One electron on the bare nuclei of C₅H₈O₂ (SMILES CC(=O)C1COC1)

The 15 nuclei of C₅H₈O₂ are fixed by this idealized Z-matrix, in bohr and degrees:
C1
C2 C1 2.85
O3 C2 2.34 C1 119.6
C4 C2 2.91 C1 116.7 O3 180
C5 C4 2.89 C2 118.1 C1 −131
O6 C5 2.74 C4 90.9 C2 −135
C7 O6 2.74 C5 89.6 C4 17
H8 C1 2.06 C2 109.5 O3 119
H9 C1 2.07 C2 109.9 O3 0
H10 C1 2.06 C2 109.5 O3 −119
H11 C4 2.08 C2 111.6 C1 0
H12 C5 2.07 C4 116.6 C2 −20
H13 C5 2.07 C4 115.2 C2 111
H14 C7 2.07 C4 115.2 C2 −111
H15 C7 2.07 C4 116.6 C2 20
One nonrelativistic electron in ℝ³ has H = −½Δ − Σ Zᵢ/rᵢ in atomic units. We enclose the deepest levels of this ion, C₅H₈O₂⁵³⁺.

Bounds are rounded outwards (lower ones down, upper ones up). Percentages come from the printed numbers.

Near a nucleus Z, the other 14 attract by Φ + U₁ + U₂ + …, where the multipole Uₗ has the angular mean square (Mₗrˡ)²/(2l+1), so M₁ is the field. Its 1s level should be near e = −Z²/2 − Φ. Distances are shown rounded, but all sums use them unrounded.
C1: Φ = 6/2.85 + 8/4.49 + 6/4.90 + 2×6/7.23 + 8/8.89 + 2×1/2.06 + 1/2.07 + 1/4.99 + 2×1/7.79 + 2×1/8.06 ≈ 9.827, so e ≈ −27.827. The fields, 0.74 from C2, 0.40 from O3, 0.25 from C4, 0.24 from H8 and 10 more, combine to M₁ = 1.44; M₂ = 0.270 and M₃ = 0.204.
C2: Φ = 6/2.85 + 8/2.34 + 6/2.91 + 6/4.97 + 8/6.52 + 6/4.98 + 2×1/4.04 + 1/4.05 + 1/4.15 + 1/5.29 + 1/6.32 + 1/6.33 + 1/5.30 ≈ 12.900, so e ≈ −30.900. The fields, 1.5 from O3, 0.74 from C1, 0.71 from C4, 0.24 from C5 and 10 more, combine to M₁ = 0.703; M₂ = 0.673 and M₃ = 0.375.
O3: Φ = 6/4.49 + 6/2.34 + 6/4.64 + 6/5.90 + 8/7.32 + 6/5.91 + 2×1/5.81 + 1/4.71 + 1/6.31 + 1/5.40 + 1/7.52 + 1/7.54 + 1/5.42 ≈ 9.668, so e ≈ −41.668. The fields, 1.1 from C2, 0.30 from C1, 0.28 from C4, 0.17 from C5 and 10 more, combine to M₁ = 2.02; M₂ = 0.547 and M₃ = 0.202.
C4: Φ = 6/4.90 + 6/2.91 + 8/4.64 + 2×6/2.89 + 8/4.01 + 2×1/5.40 + 1/6.66 + 1/2.08 + 2×1/4.24 + 2×1/4.21 ≈ 13.102, so e ≈ −31.102. The fields, 0.72 from C5, 0.72 from C7, 0.71 from C2, 0.50 from O6 and 10 more, combine to M₁ = 1.01; M₂ = 0.390 and M₃ = 0.231.
C5: Φ = 6/7.23 + 6/4.97 + 8/5.90 + 6/2.89 + 8/2.74 + 6/3.86 + 1/8.12 + 1/8.80 + 1/7.27 + 1/4.13 + 2×1/2.07 + 1/5.54 + 1/5.06 ≈ 11.902, so e ≈ −29.902. The fields, 1.1 from O6, 0.72 from C4, 0.40 from C7, 0.24 from C2 and 10 more, combine to M₁ = 1.71; M₂ = 0.304 and M₃ = 0.246.
O6: Φ = 6/8.89 + 6/6.52 + 8/7.32 + 6/4.01 + 2×6/2.74 + 2×1/9.28 + 1/10.5 + 1/5.06 + 1/4.000 + 2×1/3.99 + 1/3.997 ≈ 10.071, so e ≈ −42.071. The fields, 0.80 from C5, 0.80 from C7, 0.37 from C4, 0.15 from O3 and 10 more, combine to M₁ = 2.03; M₂ = 0.385 and M₃ = 0.149.
C7: Φ = 6/7.23 + 6/4.98 + 8/5.91 + 6/2.89 + 6/3.86 + 8/2.74 + 1/7.26 + 1/8.80 + 1/8.12 + 1/4.12 + 1/5.06 + 1/5.54 + 2×1/2.07 ≈ 11.896, so e ≈ −29.896. The fields, 1.1 from O6, 0.72 from C4, 0.40 from C5, 0.24 from C2 and 10 more, combine to M₁ = 1.71; M₂ = 0.304 and M₃ = 0.246.

Cutting space into disjoint balls and their exterior, with Neumann conditions, lowers every level. For a nucleus alone in a ball of radius d, the slopes of hydrogen's regular s and p solutions at Zd give floors, in units of Z²: O (d = 0.7) has its first two levels above −0.503×64 and −0.181×64; C (d = 0.9) has its first two levels above −0.504×36 and −0.183×36; H (d = 0.6) has no level under −2.557. In C2's ball the others attract by at most Σ Z/(distance − 0.9) ≈ 6/1.95 + 8/1.44 + 6/2.01 + 6/4.07 + 8/5.62 + 6/4.08 + 2×1/3.14 + 1/3.15 + 1/3.25 + 1/4.39 + 1/5.42 + 1/5.43 + 1/4.40, which rounds up to 18.1. The exterior's potential is harmonic, so it is lowest on some ball's surface. For each ball, here are that attraction, the floors under its first two levels, and the floor under the potential on its surface.
ball | others | first | second | surface
C1 | 13.1 | −31.3 | −19.7 | −19.8
C2 | 18.1 | −36.3 | −24.7 | −24.8
O3 | 11.9 | −44.1 | −23.5 | −23.4
C4 | 17.9 | −36.1 | −24.5 | −24.6
C5 | 16.4 | −34.6 | −23.0 | −23.1
O6 | 12.5 | −44.7 | −24.1 | −24.0
C7 | 16.3 | −34.5 | −22.9 | −23.0
H11 (the worst H) | 15.2 | −17.8 | – | −16.9
So at most 7 levels lie under ρ = −24.8, set by C2's surface, and the ground energy is at least −44.7, against −1458 for the united atom.

With that count, Temple's lower bound lies about σ²/(−24.8 − e) under the energy of a trial function with variance σ². A plain 1s has σ² ≈ M₁²/Z² + 9M₂²/2Z⁴ + 45M₃²/Z⁶. The factor 1 + Σ Uₗ(1/(lZ²) + r/((l+1)Z)), over l ≤ L, cancels those multipoles and gains about 9M₁²/4Z⁴ + 15M₂²/2Z⁶ + 525M₃²/8Z⁸.
C1: σ² ≈ 1.44²/36 + 0.270²/288 + 0.204²/1037 ≈ 0.058, and with every remainder bounded it is at most 0.059, costing 0.059/3.03 = 0.019. Polarizing gains 0.0036 + 1.2×10⁻⁵ + 1.6×10⁻⁶, and leaves σ² ≤ 0.00066, 0.00019, 0.00014 for L = 1, 2, 3.
C2: σ² ≈ 0.703²/36 + 0.673²/288 + 0.375²/1037 ≈ 0.015, and with every remainder bounded it is at most 0.016, costing 0.016/6.10 = 0.0026. Polarizing gains 0.00086 + 7.3×10⁻⁵ + 5.5×10⁻⁶, and leaves σ² ≤ 0.0019, 0.00020, 3.1×10⁻⁵ for L = 1, 2, 3.
O3: σ² ≈ 2.02²/64 + 0.547²/910 + 0.202²/5825 ≈ 0.064, and with every remainder bounded it is at most 0.065, costing 0.065/16.9 = 0.0038. Polarizing gains 0.0022 + 8.6×10⁻⁶ + 1.6×10⁻⁷, and leaves σ² ≤ 0.00052, 5.1×10⁻⁵, 4.1×10⁻⁵ for L = 1, 2, 3.
C4: σ² ≈ 1.01²/36 + 0.390²/288 + 0.231²/1037 ≈ 0.029, and with every remainder bounded it is at most 0.030, costing 0.030/6.30 = 0.0048. Polarizing gains 0.0018 + 2.4×10⁻⁵ + 2.1×10⁻⁶, and leaves σ² ≤ 0.00061, 9.6×10⁻⁵, 3.3×10⁻⁵ for L = 1, 2, 3.
C5: σ² ≈ 1.71²/36 + 0.304²/288 + 0.246²/1037 ≈ 0.082, and with every remainder bounded it is at most 0.082, costing 0.082/5.10 = 0.016. Polarizing gains 0.0051 + 1.5×10⁻⁵ + 2.4×10⁻⁶, and leaves σ² ≤ 0.00085, 0.00030, 0.00023 for L = 1, 2, 3.
O6: σ² ≈ 2.03²/64 + 0.385²/910 + 0.149²/5825 ≈ 0.065, and with every remainder bounded it is at most 0.065, costing 0.065/17.3 = 0.0038. Polarizing gains 0.0023 + 4.2×10⁻⁶ + 8.7×10⁻⁸, and leaves σ² ≤ 0.00028, 4.3×10⁻⁵, 3.8×10⁻⁵ for L = 1, 2, 3.
C7: σ² ≈ 1.71²/36 + 0.304²/288 + 0.246²/1037 ≈ 0.082, and with every remainder bounded it is at most 0.082, costing 0.082/5.10 = 0.016. Polarizing gains 0.0051 + 1.5×10⁻⁵ + 2.4×10⁻⁶, and leaves σ² ≤ 0.00085, 0.00030, 0.00023 for L = 1, 2, 3.

Lehmann's method treats the 7 functions together: if (H−λ)(H−ρ) is negative on the span of m of them, m levels lie between λ and ρ. Terms between sites are bounded by Cauchy–Schwarz. This and Ritz's upper bounds take 1.1 s of interval arithmetic. The table has each level's enclosure without polarization, its widths before rounding as L grows, and the best enclosure.
level | near | L=0 | widths at L=1, 2, 3 | best | width/Φ
1 | O6 | [−42.0746, −42.0707] | 2×10⁻⁵, 2×10⁻⁶, 2×10⁻⁶ | [−42.073044, −42.073041] | 3×10⁻⁵%
2 | O3 | [−41.6716, −41.6677] | 3×10⁻⁵, 3×10⁻⁶, 2×10⁻⁶ | [−41.670032, −41.670029] | 3×10⁻⁵%
3 | C4 | [−31.1071, −31.1024] | 0.0001, 2×10⁻⁵, 5×10⁻⁶ | [−31.104205, −31.104199] | 5×10⁻⁵%
4 | C2 | [−30.9025, −30.8998] | 0.0003, 3×10⁻⁵, 6×10⁻⁶ | [−30.900829, −30.900822] | 5×10⁻⁵%
5 | C5 | [−29.919, −29.902] | 0.0002, 5×10⁻⁵, 4×10⁻⁵ | [−29.90752, −29.90747] | 0.0004%
6 | C7 | [−29.913, −29.896] | 0.0002, 5×10⁻⁵, 4×10⁻⁵ | [−29.90153, −29.90148] | 0.0004%
7 | C1 | [−27.847, −27.827] | 0.0002, 6×10⁻⁵, 4×10⁻⁵ | [−27.83088, −27.83083] | 0.0005%

Only the rounding of the Z-matrix makes Φ differ within {C5, C7}, which symmetry would make equivalent. The O levels spread over at least 0.403, from O6 up to O3. The C levels spread over at least 3.27, from C4 up to C1. To more digits C7's e is in [−29.8963969, −29.8963968], so level 6 lies between 0.00508 and 0.00514 below it. The balls' −44.7 was 6.2% too low.